# Squares built from the electrons' equations of motion: the π electrons of thioacrolein with its C1–C2 bond stretched to 1.60 Å

Thioacrolein (C₃H₄S, SMILES C=CC=S, with its heavy atoms numbered from the left), with its C1–C2 bond stretched from 1.34 to 1.60 Å. Bond lengths in Å: C3–S 1.63. We keep 4 electrons in 4 atom-centred combinations of RHF/6-31G* orbitals, and freeze the other 34. They are 1 = p(C1), 2 = p(C2), 3 = p(C3), 4 = p(S). Only the Coulomb integrals (pp|qq) are kept, and the mean field of the others is included in h.

H = Σ h_pq E_pq + ½ Σ (pq|rs) (E_pq E_rs − δ_qr E_ps), where E_pq = a†_p↑ a_q↑ + a†_p↓ a_q↓. It is defined by these rounded integrals, in units of 5 millihartree, with h_pq = h_qp and (pq|rs) = (qp|rs) = (rs|pq). Any others are zero.
h11 = −192, h22 = −231, h33 = −238, h44 = −211, h12 = −20, h13 = 2, h14 = 1, h23 = −26, h24 = 2, h34 = −22
(11|11) = 117, (11|22) = 59, (11|33) = 38, (11|44) = 25, (22|22) = 121, (22|33) = 63, (22|44) = 37, (33|33) = 125, (33|44) = 58, (44|44) = 95

Proved bounds are rounded outwards, and the gaps between them come from the printed numbers. Means, estimates and other approximate numbers below are rounded one at a time, so a list of them can miss its exact total in the last digit, and one that shows as zero may just be small. The bounds and gains that are used to compare choices come from unrounded coefficients, so a proof with rounded ones can differ from them. Choices that are combined are tuned again together, so their gains do not simply add.

The aim is to bound the lowest energy E of 4 electrons from below, with one pair of squares for each spin orbital. Write a1 = a_1↑, s1↓ = 2 a†_1↓ a_1↓ − 1, z1 = E_11 − 1, T12 = E_12 + E_21 and |A|² = A†A. In these terms,
H = −592 − 11.5 z1 − 11.5 z2 − 16.5 z3 − 43.5 z4 − 20 T12 + 2 T13 + T14 − 26 T23 + 2 T24 − 22 T34 + 58.5 z1² + 60.5 z2² + 62.5 z3² + 47.5 z4² + 59 z1 z2 + 38 z1 z3 + 25 z1 z4 + 63 z2 z3 + 37 z2 z4 + 58 z3 z4

## A trial state

For an upper bound use a Gutzwiller state ψ. Start from the determinant with these molecular orbitals, given as unnormalized combinations of orbitals 1 to 4:
two electrons in each of (20, 14, 7, 0) and (−5, 1, 10, 20)
Expand it in occupations of the original orbitals, and multiply each term by g_p for every doubly occupied p, with g = (0.3, 0.85, 0.8, 0.45).
Summing exactly over its determinants gives, after rounding,
⟨z⟩ ≈ (−0.05, −0.02, −0.13, 0.21), with the variances (0.21, 0.29, 0.33, 0.28)
⟨T12⟩ ≈ 1.46, ⟨T13⟩ ≈ 0.20, ⟨T14⟩ ≈ −0.64, ⟨T23⟩ ≈ 0.86, ⟨T24⟩ ≈ −0.08, ⟨T34⟩ ≈ 1.59
and E ≤ −650.23.

## The squares

The commutator [a_p, H] is a sum of hops h_pq a_q, plus a_p times the potential of the other electrons. Take an operator of that form, with adjustable coefficients:
B_p = (φ_p + Δ_p s_p↓) a_p + Σ f_pq a_q, with φ_p = v_p + Σ Λ_pq z_q, and both sums over q ≠ p.
If B_p were exactly [a_p, H − μN], and removing an electron from p and adding one to it each cost a sharp energy w, measured from the chemical potential μ, then w a_p + B_p and w a_p† − B_p† would both annihilate the ground state. Scaling w and B_p together only changes the weight of their squares, so our w needn't be that energy. So let G_p be (|w a_p + B_p|² + |w a_p† − B_p†|²)/4w, plus the same with the spins exchanged. Its terms with six fermion operators cancel, and expanding gives
G_p = w/2 + ½ Σ f_pq (1 − Λ_pq/2w) T_pq + Δ_p (2 z_p² − 1) + (1 + Δ_p/w) φ_p z_p + (Σ f_pq² + Δ_p² + φ_p²)/2w ≥ 0.
We allow an f_pq only where h_pq isn't zero. Then f_pq + f_qp ≈ 2 h_pq would pay for a whole hop, though it is usually best to pay for only part. Each Δ_p takes 2 Δ_p z_p² out of the repulsion, and the constant is least when w² ≈ Σ f_pq² + Δ_p² + v_p². Whatever hopping is left over can still be bounded by filling levels, and whatever repulsion is left over can be dropped, so long as it stays positive.

## Using only each orbital's own repulsion

Begin with every Λ = 0. For charges that add up to zero, the repulsion is at least about 23.299 Σ z², so equal Δ could be at most about 11.6. Tuning all the coefficients numerically, and keeping the best of five attempts after rounding, gives
w1 = 31.6, B1 = (6.4 + 22.6 s1↓) a1 − 20.9 a2 − 1.7 a3 + 6.4 a4
w2 = 11.6, B2 = (0.9 + 5.3 s2↓) a2 − 7.7 a1 − 6.9 a3 − 0.1 a4
w3 = 43, B3 = (6.1 + 16.7 s3↓) a3 − 2.4 a1 − 25.6 a2 − 29.9 a4
w4 = 5.5, B4 = (−2.5 + 3.6 s4↓) a4 + 1.1 a1 − 0.1 a2 − 3.8 a3

Expanded and rounded, without the terms that round to zero, these give
G1 ≈ 9.5 + 11 z1 − 10.5 T12 − 0.9 T13 + 3.2 T14 + 45.2 z1²
G2 ≈ 6.4 + 1.3 z2 − 3.9 T12 − 3.5 T23 − 0.1 T24 + 10.6 z2²
G3 ≈ 26.6 + 8.5 z3 − 1.2 T13 − 12.8 T23 − 15 T34 + 33.4 z3²
G4 ≈ 2.3 − 4.1 z4 + 0.6 T14 − 0.1 T24 − 1.9 T34 + 7.2 z4²

What the unrounded G leave is
H − Σ G ≈ −636.8 − 22.5 z1 − 12.8 z2 − 25 z3 − 39.4 z4 − 5.7 T12 + 4.1 T13 − 2.8 T14 − 9.8 T23 + 2.1 T24 − 5.2 T34 + 13.3 z1² + 49.9 z2² + 29.1 z3² + 40.3 z4² + 59 z1 z2 + 38 z1 z3 + 25 z1 z4 + 63 z2 z3 + 37 z2 z4 + 58 z3 z4
Exact elimination shows that its quadratic part W(z), before rounding, is nonnegative for charges that add up to zero, so we can drop the square W(z − m), with the tuned centre m = (−0.07, −0.11, −0.04, 0.22), which has the same sum as z. With the unrounded coefficients, that leaves a constant of at least −535.44 and a matrix of terms in the E_pq whose eigenvalues, rounded down, are −34.89, −29.63, −29.62 and −8.92. Filling the lowest gives E ≥ −535.44 − 2·34.89 − 2·29.63 = −664.48.

The lower bound is at most 14.25 below the upper bound. Evaluating each nonnegative part in ψ shows where that slack lies.

| part | slack |
| --- | --- |
| G1 | 1.14 |
| G2 | 0.79 |
| G3 | 2.13 |
| G4 | 0.44 |
| the dropped square W(z − m) | 7.35 |
| the one-electron part, above its minimum | 2.39 |
| rounding of the total and of the rows above | 0.01 |

## Adding the other orbitals' charges

The Δ are limited by the patterns of charges on which W nearly vanishes, and it is smallest on about (1.0, −1.0, 0.5, −0.5). These squares make each charge fluctuate, but say nothing about how different charges are correlated, so the bound acts as if they fluctuated together in the cheapest way. A term Λ_pq lets G_p limit the covariance of z_p and z_q, so it should help most where the covariance that the bound assumes is furthest from that in ψ. The table has every pair. The last column is the gain from allowing that pair's two Λ (computed, allowing several squares for each orbital, and not proved).

| pair | covariance that the bound assumes | in ψ | gain |
| --- | --- | --- | --- |
| 1–2 | −0.19 | −0.17 | 1.78 |
| 1–3 | 0.20 | −0.02 | 2.61 |
| 1–4 | −0.15 | −0.03 | 1.76 |
| 2–3 | −0.28 | −0.09 | 2.15 |
| 2–4 | 0.21 | −0.03 | 2.66 |
| 3–4 | −0.22 | −0.23 | 1.85 |

A pair can help with others though not alone, so we start from all those in the table, and leave out each in turn, smallest gain first, if 90% of their combined gain remains. With several squares still allowed, all the pairs in the table would together gain about 3.94, and 2–3 and 2–4 alone give 3.65 of that. Tuning again as before, with just one G for each orbital, gives
w1 = 32.3, B1 = (6.6 + 24.1 s1↓) a1 − 20.9 a2 − 1.7 a3 + 4.6 a4
w2 = 14.6, B2 = (4.4 + 5.7 s2↓ − 13.2 z3 − 17 z4) a2 − 9.4 a1 − 12.3 a3 − 0.2 a4
w3 = 33.9, B3 = (5.3 + 14.3 s3↓ + 3.3 z2) a3 − 1.7 a1 − 18.7 a2 − 23.5 a4
w4 = 16.7, B4 = (−7.9 + 11.3 s4↓ − 1.7 z2) a4 + 2.4 a1 − 0.2 a2 − 11.6 a3

Expanded and rounded, without the terms that round to zero, these give
G1 ≈ 8.8 + 11.5 z1 − 10.5 T12 − 0.9 T13 + 2.3 T14 + 48.2 z1²
G2 ≈ 11.6 + 6.1 z2 − 4 z3 − 5.1 z4 − 4.7 T12 − 8.9 T23 − 0.2 T24 + 11.4 z2² + 6 z3² + 9.9 z4² − 18.4 z2 z3 − 23.6 z2 z4 + 15.4 z3 z4
G3 ≈ 19.4 + 0.5 z2 + 7.5 z3 − 0.9 T13 − 8.9 T23 − 11.8 T34 + 0.2 z2² + 28.6 z3² + 4.7 z2 z3
G4 ≈ 6.9 + 0.8 z2 − 13.2 z4 + 1.2 T14 − 0.1 T24 − 5.8 T34 + 0.1 z2² + 22.6 z4² − 2.9 z2 z4

What the unrounded G leave is
H − Σ G ≈ −638.8 − 23 z1 − 18.9 z2 − 20.1 z3 − 25.1 z4 − 4.9 T12 + 3.7 T13 − 2.5 T14 − 8.2 T23 + 2.3 T24 − 4.5 T34 + 10.3 z1² + 48.9 z2² + 27.9 z3² + 15 z4² + 59 z1 z2 + 38 z1 z3 + 25 z1 z4 + 76.7 z2 z3 + 63.5 z2 z4 + 42.6 z3 z4
Exact elimination shows that its quadratic part W(z), before rounding, is nonnegative for charges that add up to zero, so we can drop the square W(z − m), with the tuned centre m = (0.26, −0.44, 0.25, −0.07), which has the same sum as z. With the unrounded coefficients, that leaves a constant of at least −500.14 and a matrix of terms in the E_pq whose eigenvalues, rounded down, are −42.01, −38.33, −38.3 and −20.06. Filling the lowest gives E ≥ −500.14 − 2·42.01 − 2·38.33 = −660.82.

The lower bound is at most 10.59 below the upper bound. Evaluating each nonnegative part in ψ shows where that slack lies.

| part | slack |
| --- | --- |
| G1 | 1.64 |
| G2 | 3.51 |
| G3 | 1.57 |
| G4 | 1.68 |
| the dropped square W(z − m) | 0.16 |
| the one-electron part, above its minimum | 2.02 |
| rounding of the total and of the rows above | 0.01 |

## Result

So −660.82 ≤ E ≤ −650.23 is proved for this Hamiltonian. The window is 10.59 wide (about 53 millihartree). Diagonalizing in floating point gives E ≈ −650.96, which isn't part of the proof.